Exactly solvable pieces for the spin-1/2 Heisenberg model on the Cairo pentagonal lattice with the diagonals of its pentagons, J = (1/2, 1/4, −3/4, 1/2, 1)

Spins 1/2 sit on the infinite Cairo pentagonal lattice with the diagonals of its pentagons. Its 2D cell has six sites (A1, A2, B1 to B4), and B3(0,1) is B3 shifted by (0,1) cells. Each cell's 30 bonds form five symmetry classes:
class 1, J₁ = 1/2: A1–B1, A1–B2, A1–B3(0,1), A1–B4(1,0), A2–B1(−1,0), A2–B2, A2–B3, A2–B4(0,−1) (making a connected net)
class 2, J₂ = 1/4: B1–B3, B2–B4 (making dimers)
class 3, J₃ = −3/4: A1–A2, A1–A2(1,0), A1–A2(0,1), A1–A2(1,1) (diagonals, making a connected net)
class 4, J₄ = 1/2: B1–B2, B1–B2(1,0), B1–B4(1,0), B1–B4(1,−1), B2–B3, B2–B3(0,1), B3–B4(0,−1), B3–B4(1,−1) (diagonals, making a connected net)
class 5, J₅ = 1: A1–B1(0,1), A1–B2(1,0), A1–B3, A1–B4, A2–B1, A2–B2(0,−1), A2–B3(−1,0), A2–B4 (diagonals, making a connected net)
H = Σ J Sᵢ·Sⱼ counts each bond once, with ħ = 1. Bound the ground-state energy per site, e.

Decimal bounds are rounded outwards (lower ones down, upper ones up). Gaps and percentages come from the printed numbers.

Let cₖ be the mean of ⟨S·S⟩ over class k. The classes have 4/3, 1/3, 2/3, 4/3 and 4/3 bonds per site, so e = (2/3)c₁ + (1/12)c₂ − (1/2)c₃ + (2/3)c₄ + (4/3)c₅. An operator inequality on a small piece, averaged over its symmetry copies, constrains c₁, c₂, c₃, c₄ and c₅ in any state. Minimizing e under such constraints gives a lower bound. A piece's sites are numbered as listed, and a sum of spins shares its letter with its quantum number.

Single bonds allow −3/4 ≤ c₁, c₂, c₃, c₄, c₅ ≤ 1/4, so e ≥ −35/16, with the optimum c = (−3/4, −3/4, 1/4, −3/4, −3/4).

Stars.
(a) On the four-arm star {A1, B3, B4, B1(0,1), B2(1,0)}, K = S₂+S₃+S₄+S₅ and T = S₁+K give S₁·K = (1/2)T(T+1) − (1/2)K(K+1) − 3/8, with minimum −3/2 at (K, T) = (2, 3/2) (next −1 at (1, 1/2), then 0 at (0, 1/2)). Its four bonds of class 5 give 4c₅ ≥ −3/2, which the last optimum's −3 violates.
(b) On the six-arm star {B1, A2, B2, A1(0,−1), B2(1,0), B4(1,0), B4(1,−1)}, K = S₂+…+S₇ and T = S₁+K give S₁·K = (1/2)T(T+1) − (1/2)K(K+1) − 3/8, with minimum −2 at (K, T) = (3, 5/2) (next −3/2 at (2, 3/2), then −1 at (1, 1/2)). Its bonds 1–3, 1–5, 1–6, 1–7 (class 4) and 1–2, 1–4 (class 5) give 4c₄ + 2c₅ ≥ −2, which the last optimum's −9/2 violates.
(c) On the seven-arm star {B1, A2, B2, B3, A1(0,−1), B2(1,0), B4(1,0), B4(1,−1)}, K = S₂+…+S₈ and T = S₁+K give S₁·K = (1/2)T(T+1) − (1/2)K(K+1) − 3/8, with minimum −9/4 at (K, T) = (7/2, 3) (next −7/4 at (5/2, 2), then −5/4 at (3/2, 1)). Its bonds 1–4 (class 2), 1–3, 1–6, 1–7, 1–8 (class 4) and 1–2, 1–5 (class 5) give c₂ + 4c₄ + 2c₅ ≥ −9/4, which the last optimum's −21/4 violates.
(d) On the eight-arm star {A1, B1, B2, B3, B4, B1(0,1), B2(1,0), B3(0,1), B4(1,0)}, K = S₂+…+S₉ and T = S₁+K give S₁·K = (1/2)T(T+1) − (1/2)K(K+1) − 3/8, with minimum −5/2 at (K, T) = (4, 7/2) (next −2 at (3, 5/2), then −3/2 at (2, 3/2)). Its bonds 1–2, 1–3, 1–8, 1–9 (class 1) and 1–4, 1–5, 1–6, 1–7 (class 5) give 4c₁ + 4c₅ ≥ −5/2, which the last optimum's −6 violates.
By c₃ ≤ 1/4, (a), (b), (c) and (d), e = (1/2)(−c₃) + (1/12)(4c₅) + (1/12)(4c₄ + 2c₅) + (1/12)(c₂ + 4c₄ + 2c₅) + (1/6)(4c₁ + 4c₅) ≥ −1/8 − 1/8 − 1/6 − 3/16 − 5/12 = −49/48, now at c = (−1/4, −1/4, 1/4, −5/16, −3/8).

Simplices.
(e) On the triangle {B1, B2, B3}, T = S₁+S₂+S₃ gives S₁·S₂ + S₁·S₃ + S₂·S₃ = (1/2)T(T+1) − 9/8, with minimum −3/4 at T = 1/2 (next 3/4 at 3/2). Its bonds 1–3 (class 2) and 1–2, 2–3 (class 4) give c₂ + 2c₄ ≥ −3/4, which the last optimum's −7/8 violates.
(f) The triangle {A2, B1, B2} has the levels of (e). Its bonds 1–3 (class 1), 2–3 (class 4) and 1–2 (class 5) give c₁ + c₄ + c₅ ≥ −3/4, which the last optimum's −15/16 violates.
(g) On the 5-site simplex {A1, A2, B1, B2, B3}, T = S₁+…+S₅ gives (the sum of all pairs' products among S₁, S₂, S₃, S₄, S₅) = (1/2)T(T+1) − 15/8, with minimum −3/2 at T = 1/2 (next 0 at 3/2, then 5/2 at 5/2). Its bonds 1–3, 1–4, 2–4, 2–5 (class 1), 3–5 (class 2), 1–2 (class 3), 3–4, 4–5 (class 4) and 1–5, 2–3 (class 5) give 4c₁ + c₂ + c₃ + 2c₄ + 2c₅ ≥ −3/2, which the last optimum's −19/8 violates.
By c₃ ≤ 1/4, (a), (e), (f) and (g), e = (13/24)(−c₃) + (3/16)(4c₅) + (1/24)(c₂ + 2c₄) + (1/2)(c₁ + c₄ + c₅) + (1/24)(4c₁ + c₂ + c₃ + 2c₄ + 2c₅) ≥ −13/96 − 9/32 − 1/32 − 3/8 − 1/16 = −85/96, now at c = (−1/16, −1/8, 1/4, −5/16, −3/8).

Complete multipartite pieces gain nothing, as c = (−1/16, −1/8, 1/4, −5/16, −3/8) still satisfies all 75 inequalities kept for these pieces, which aren't listed here.

Pieces with weighted inner bonds.
(h) On the triangle {A1, A2, B1}, K = S₂+S₃ and T = S₁+K give −2S₁·K + S₂·S₃ = −T(T+1) + (3/2)K(K+1), with minimum −3/4 at (K, T) = (0, 1/2) and (1, 3/2) (next 9/4 at (1, 1/2)). Its bonds 1–3 (class 1), 1–2 (class 3) and 2–3 (class 5), counted with their weights, give −2c₁ − 2c₃ + c₅ ≥ −3/4, which the last optimum's −3/4 just meets.
(i) On the three-triangle windmill {B1, A2, B2, A1(0,−1), B4(1,−1), B2(1,0), B4(1,0)}, K = S₂+S₃, L = S₄+S₅, M = S₆+S₇, N = K+L+M and T = S₁+N give 2S₁·N + S₆·S₇ + S₄·S₅ + S₂·S₃ = T(T+1) − N(N+1) + (1/2)M(M+1) + (1/2)L(L+1) + (1/2)K(K+1) − 3, with minimum −13/4 at (K, L, M, N, T) = (0, 0, 1, 1, 1/2), (0, 1, 1, 2, 3/2) and (1, 1, 1, 3, 5/2) (next −9/4), up to swapping like groups of sites. Its bonds 2–3, 4–5 (class 1), 6–7 (class 2), 1–3, 1–5, 1–6, 1–7 (class 4) and 1–2, 1–4 (class 5), counted with their weights, give 2c₁ + c₂ + 8c₄ + 4c₅ ≥ −13/4, which the last optimum's −17/4 violates.
(j) On the 8-site piece {B1, B3, B2, A1, A2, B4(1,−1), A1(0,−1), A2(1,0)}, K = S₁+S₂, L = S₄+S₅, M = S₃+L, N = S₇+S₈, P = S₆+N, Q = M+P and T = K+Q give 3K·Q + 2S₆·N + 2S₃·L + 6S₁·S₂ = (3/2)T(T+1) − (3/2)Q(Q+1) + P(P+1) − N(N+1) + M(M+1) − L(L+1) + (3/2)K(K+1) − 6, with minimum −17/2 at (K, L, M, N, P, Q, T) = (0, 1, 1/2, 1, 1/2, 0, 0), (0, 1, 1/2, 1, 1/2, 1, 1), (1, 1, 1/2, 1, 1/2, 1, 0), (1, 1, 1/2, 1, 3/2, 2, 1) and (1, 1, 3/2, 1, 3/2, 3, 2) (next −13/2), up to swapping like groups of sites. Its eight class-1, one class-2, four class-4 and four class-5 bonds, counted with their weights, give 20c₁ + 6c₂ + 12c₄ + 12c₅ ≥ −17/2, which the last optimum's −41/4 violates.
(k) On the four-triangle windmill {A1, B1, B2(1,0), B2, B3, B4, B3(0,1), B1(0,1), B4(1,0)}, K = S₂+S₃, L = S₄+S₅, M = S₆+S₇, N = S₈+S₉, P = K+L+M+N and T = S₁+P give 2S₁·P + S₈·S₉ + S₆·S₇ + S₄·S₅ + S₂·S₃ = T(T+1) − P(P+1) + (1/2)N(N+1) + (1/2)M(M+1) + (1/2)L(L+1) + (1/2)K(K+1) − 15/4, with minimum −4 at (K, L, M, N, P, T) = (0, 0, 0, 1, 1, 1/2), (0, 0, 1, 1, 2, 3/2), (0, 1, 1, 1, 3, 5/2) and (1, 1, 1, 1, 4, 7/2) (next −3), up to swapping like groups of sites. Its four class-1, four class-4 and four class-5 bonds, counted with their weights, give 8c₁ + 4c₄ + 8c₅ ≥ −4, which the last optimum's −19/4 violates.
By (h), (i), (j) and (k), e = (1/4)(−2c₁ − 2c₃ + c₅) + (1/120)(2c₁ + c₂ + 8c₄ + 4c₅) + (1/80)(20c₁ + 6c₂ + 12c₄ + 12c₅) + (9/80)(8c₁ + 4c₄ + 8c₅) ≥ −3/16 − 13/480 − 17/160 − 9/20 = −37/48, now at c = (−1/20, −3/20, 1/4, −1/5, −7/20).

Trial states give upper bounds.
Point the spins in a plane, with A1 at 0°, A2 at 0°, B1 at 135°, B2 at 225°, B3 at 135°, B4 at 225° in every cell. Then c₁ = (1/4)cos 135°, c₂ = (1/4)cos 0°, c₃ = (1/4)cos 0°, c₄ = (1/4)cos 90° and c₅ = (1/4)cos 135°, so e ≤ −0.4577.
Put B1, B2, B3 and B4 down and A1 and A2 up in every cell. Then 8 of 8, 0 of 2, 0 of 4, 0 of 8 and 8 of 8 bonds are antiparallel, so c = (−1/4, 1/4, 1/4, 1/4, −1/4) and e ≤ −7/16 = −0.4375.
On each antiparallel bond of class 5, with i up and j down, now apply exp(−2iθ SˣᵢSʸⱼ), and write s = sin θ, u = cos θ. These gates commute, and a partner of spin S shortens a site's mean spin by u^(2S). Summing 2S over a site's partners gives m = 4 (A1, A2) and 2 (B1, B2, B3, B4). With g = uᵐ⁻¹, a gated bond's ⟨S·S⟩ is multiplied by gᵢgⱼ + s(gᵢ + gⱼ), and any other's by u^(2S) for each partner that its ends don't share:
  c₁ = −(1/4)u⁶
  c₂ = (1/4)u⁴
  c₃ = (1/4)u⁶
  c₄ = (1/4)u⁴
  c₅ = −(1/4)u⁴ − (1/4)su − (1/4)su³
At s = 0.26, c ≈ (−0.2027, 0.2173, 0.2027, 0.2173, −0.3386) and e ≤ −0.5249.

Each row keeps the pieces above it, except in the last column. Gaps run from the exact fractions above to the −0.5249 of the gated state, relative to its magnitude.
pieces added | inequalities kept for these pieces (the strongest for each left side) | e ≥ | gap | e ≥ from these and single bonds
single bonds | 10 | −2.1875 | 317% | −2.1875
stars | 57 | −1.0209 | 94% | −1.0209
simplices | 11 | −0.8855 | 69% | −0.9792
complete multipartite pieces | 75 | −0.8855 | 69% | −1.2917
pieces with weighted inner bonds | 1440 | −0.7709 | 47% | −0.7709
The last column also rests on:
  c₃ + 2c₅ ≥ −3/4, from equal weights on the triangle {A1, A2, B4}
  2c₁ + 4c₅ ≥ −5/2, from equal weights on the complete bipartite graph of 2 + 3 sites {A1, A2, B1, B3, B4}
  c₁ + 4c₄ + c₅ ≥ −5/2, from equal weights on the complete bipartite graph of 2 + 3 sites {B1, B3, A1, B2, B4(1,−1)}
  c₁ + c₂ + c₄ + 3c₅ ≥ −5/2, from equal weights on the complete bipartite graph of 2 + 3 sites {B1, B4, A1, A2, B2}
  for simplices, e = (11/12)(−c₃) + (1/24)(c₂ + 2c₄) + (1/2)(c₁ + c₄ + c₅) + (3/8)(c₃ + 2c₅) + (1/24)(4c₁ + c₂ + c₃ + 2c₄ + 2c₅) ≥ −11/48 − 1/32 − 3/8 − 9/32 − 1/16 = −47/48
  for complete multipartite pieces, e = (1/2)(−c₃) + (1/16)c₅ + (7/32)(2c₁ + 4c₅) + (7/48)(c₁ + 4c₄ + c₅) + (1/12)(c₁ + c₂ + c₄ + 3c₅) ≥ −1/8 − 3/64 − 35/64 − 35/96 − 5/24 = −31/24
Of the inequalities kept in all rows together, 1568 aren't printed above, as no bound in the table needs them.

So −0.7709 ≤ e ≤ −0.5249. The gated state leaves slack 0.4114 in (h), 3.4459 in (i), 4.2942 in (j) and 0.5388 in (k). Multiplied by 1/4, 1/120, 1/80 and 9/80, that is 42%, 12%, 22% and 25% of the gap of 0.2460 (101% in all, owing to rounding). With e ≤ −0.5249, single bonds and the lettered inequalities force −0.415 ≤ c₁ ≤ 0.215; c₃ ≥ −0.260; c₄ ≥ −0.373; −0.375 ≤ c₅ ≤ 0.013.

Varying J₂ alone also uses:
  4c₁ + 4c₂ + 4c₄ + 4c₅ ≥ −3, from weights 4 (1–2) and 1 (1–3, 1–4, 1–5, 1–6, 1–7, 1–8, 2–3, 2–4, 2–5, 2–6, 2–7, 2–8) on the 8-site piece {B1, B3, A1, A2, B2, A1(0,−1), A2(1,0), B4(1,−1)}
  8c₁ + 4c₂ + 8c₅ ≥ −4, from weights 2 (1–2, 1–3, 1–4, 1–5, 1–6, 1–7, 1–8, 1–9) and 1 (2–3, 4–5, 6–7, 8–9) on the four-triangle windmill {A1, B1, B3, B2, B4, B1(0,1), B3(0,1), B2(1,0), B4(1,0)}
The bound is then a broken line:
J₂ | optimal c | e ≥
0 to 1/19 | (−3/76, 1/4, 1/4, −5/19, −25/76) | −349/456 + (1/12)J₂
1/19 to 2/3 | (−1/20, −3/20, 1/4, −1/5, −7/20) | −91/120 − (1/20)J₂
2/3 to 2 | (−1/18, −1/6, 1/4, −1/6, −13/36) | −163/216 − (1/18)J₂